Two-dimensional C⁴⁺ in a cavity of radius 0.3: finding a lower bound with a short, complete proof

Electrons 1 and 2 move in the xy plane around a fixed nucleus of charge 6. Their distances from it are a and b, and from each other u, and ∇ acts on the coordinates of both. A hard wall confines them to a ≤ 0.3 and b ≤ 0.3. E is the ground-state energy. In atomic units
  H = −∇²/2 + V, with V = −6/a − 6/b + 1/u.
A large variational calculation gives E ≈ −126.787 (computed). The task is to prove a lower bound without a basis set.

Use Hylleraas's coordinates s = a + b, t = a − b and u. Let p = ab, and let c = (a² + b² − u²)/(2ab) be the cosine of the angle at the nucleus. So V = 1/u − 6s/p, and the configurations are |t| ≤ u ≤ s, with a ≤ 0.3 and b ≤ 0.3. The lowest state is unique and has no nodes, so it is a function of s, t and u that is even in t. With Δ = ∇²,
  |∇s|² = 2, |∇t|² = 2, |∇u|² = 2, ∇s·∇t = 0, ∇s·∇u = s(1 − c)/u, ∇t·∇u = t(1 + c)/u, Δs = s/p, Δt = −t/p, Δu = 2/u.

The local energy of φ = exp(−S) is
  W = Hφ/φ = V + ΔS/2 − |∇S|²/2.
For any state ψ of this form, integration by parts gives ⟨ψ|H − W|ψ⟩ = ∫|∇ψ − ψ∇φ/φ|²/2 ≥ 0, so E ≥ inf W (Barta's inequality). Here S must be finite inside the region. It may have cusps, but no kink across a surface, which would add a delta function to W. To be checked by hand, the proof must be short, so allow at most 115 terms in the numerator of W minus a constant, as one fraction in s, t and u. Limits are for ε → 0⁺. Proved bounds are rounded outwards.

A beam search adds simple terms to S one at a time, within that limit, with constants sized from the variational calculation. At each step it keeps up to three forms of S, judged by their gap to the computed E and the length of the numerator, and in all it tries about 30. The steps below retrace the winning form, and show in hindsight that all but the last fall short of the final bound. Each new term is compared with others that are picked afterwards, from those that do clearly worse, or from the best few of those that are too long for the search.

Start with S = αs + β(ln(0.09 − a²) + ln(0.09 − b²)), for which
  W = 1/u + (α − 12)s/(2p) − 2β/(0.09 − a²) − 2βa²/(0.09 − a²)² − 2β/(0.09 − b²) − 2βb²/(0.09 − b²)² − (α − βa/(0.09 − a²) − βb/(0.09 − b²))² − (βb/(0.09 − b²) − βa/(0.09 − a²))².
A search over simple configurations finds a few that bound inf W from above.
  At s = ε, t = 0, u = ε (both at the nucleus, in line on opposite sides of the nucleus), εW tends to C₁ = 2α − 23, which must not be negative.
  At s = 0.25, t = 0.2, u = 0.25 (in line on opposite sides of the nucleus), W is W₁ = −α² + 12000αβ/1001 − 65593600β²/1002001 + 200α/9 − 1250201600β/9018009 − 788/3.
So inf W ≤ W₁ + C₁/2 = −α² + 12000αβ/1001 − 65593600β²/1002001 + 209α/9 − 1250201600β/9018009 − 1645/6, which is concave. Whatever the coefficients, that is at most −139.3.

Some candidates for a term γf, with all the coefficients optimized (computed):
  f | terms in the numerator | best γ | inf W
  u | 93 | −0.12 | −139.9
  t² | 59 | no gain (meaning under about 1% of what is left to gain)
  t²/s | 73 | −0.15 | −137.4
  ln(0.2 + a) + ln(0.2 + b) | 125 | 0.68 | −137.9
Another candidate within the limit, ln(0.1 + s² + t²), does better at this step. But the winning form has f = t²/s, for which Δf = 4/s + 4t²/s³ − 3t²/(sp), so that S = αs + β(ln(0.09 − a²) + ln(0.09 − b²)) + γt²/s.
The optimum has α ≈ 11.7, β ≈ −0.00425 and γ ≈ −0.153. To leave room to round the coefficients, aim for E ≥ −139.

Round the coefficients to fractions one at a time, optimizing the rest again. Repeat with larger denominators, and keep the shortest proof found. With S = 35s/3 − t²/(6s),
  ∂S/∂s = 35/3 + t²/(6s²)
  ∂S/∂t = −t/(3s)
  ∂S/∂u = 0
  ΔS = −2/(3s) − 2t²/(3s³) + 35s/(3p) + t²/(2sp)
Multiply W + 139 by D = 36s⁴u(s² − t²), which is positive, one part at a time:
  D(V + 139) = 36s⁶ − 864s⁵u − 36s⁴t² + 5004s⁶u − 5004s⁴t²u
  DΔS/2 = 828s⁵u + 36s³t²u + 12st⁴u
  D|∇S|²/2 = u(70s² + t²)²(s² − t²) + 4s²t²u(s² − t²)
    = 4900s⁶u − 4756s⁴t²u − 143s²t⁴u − t⁶u
  N = D(W + 139) = 36s⁶ − 36s⁵u − 36s⁴t² + 36s³t²u + 12st⁴u + 104s⁶u − 248s⁴t²u + 143s²t⁴u + t⁶u
Using the symmetry, put s = 3v/10 + 3vw/10, t = 3v/10 − 3vw/10 and u = 3v/10 + 3vw/10 − 3qvw/5, with 0 ≤ v ≤ 1, 0 ≤ w ≤ 1 and 0 ≤ q ≤ 1. Then
  2500000N = 2187v⁶N₁
  N₁ = 10 − 20w − 20qw − 41vw − 10w² + 300qw² + 379vw² + 40w³ + 82qvw² + 680qw³ + 1326vw³ − 10w⁴ − 840qvw³ + 680qw⁴ + 1326vw⁴ − 20w⁵ − 1812qvw⁴ + 300qw⁵ + 379vw⁵ + 10w⁶ − 840qvw⁵ − 20qw⁶ − 41vw⁶ + 82qvw⁶
    = 10(1 − v)N₂ + vN₃
  N₂ = 1 − 2w − 2qw − w² + 30qw² + 4w³ + 68qw³ − w⁴ + 68qw⁴ − 2w⁵ + 30qw⁵ + w⁶ − 2qw⁶
    = (1 − q)N₄ + qN₅
  N₄ = 1 − 2w − w² + 4w³ − w⁴ − 2w⁵ + w⁶ = (1 + 2w + w²)(1 − w)⁴
  N₅ = 1 − 4w + 29w² + 72w³ + 67w⁴ + 28w⁵ − w⁶ = w⁵(1 − w) + (1 − w)⁴ + 23w² + 76w³ + 66w⁴ + 27w⁵
  N₃ = 10 − 61w − 20qw + 369w² + 382qw² + 1366w³ − 160qw³ + 1316w⁴ − 1132qw⁴ + 359w⁵ − 540qw⁵ − 31w⁶ + 62qw⁶
    = 4(1 − 8w + 9w²)² + 6(1 − w)³ + w²(1 − w³)(181q + 31w) + w(1 − q)(20 + 160w² + 931w³ + 359w⁴) + 201qw²(1 − w²) + w + 23w² + 1757w³ + 61w⁴ + 62qw⁶
In the final forms, every term is a product of squares and of factors that are nonnegative in the allowed ranges, so W ≥ −139 everywhere, and E ≥ −139.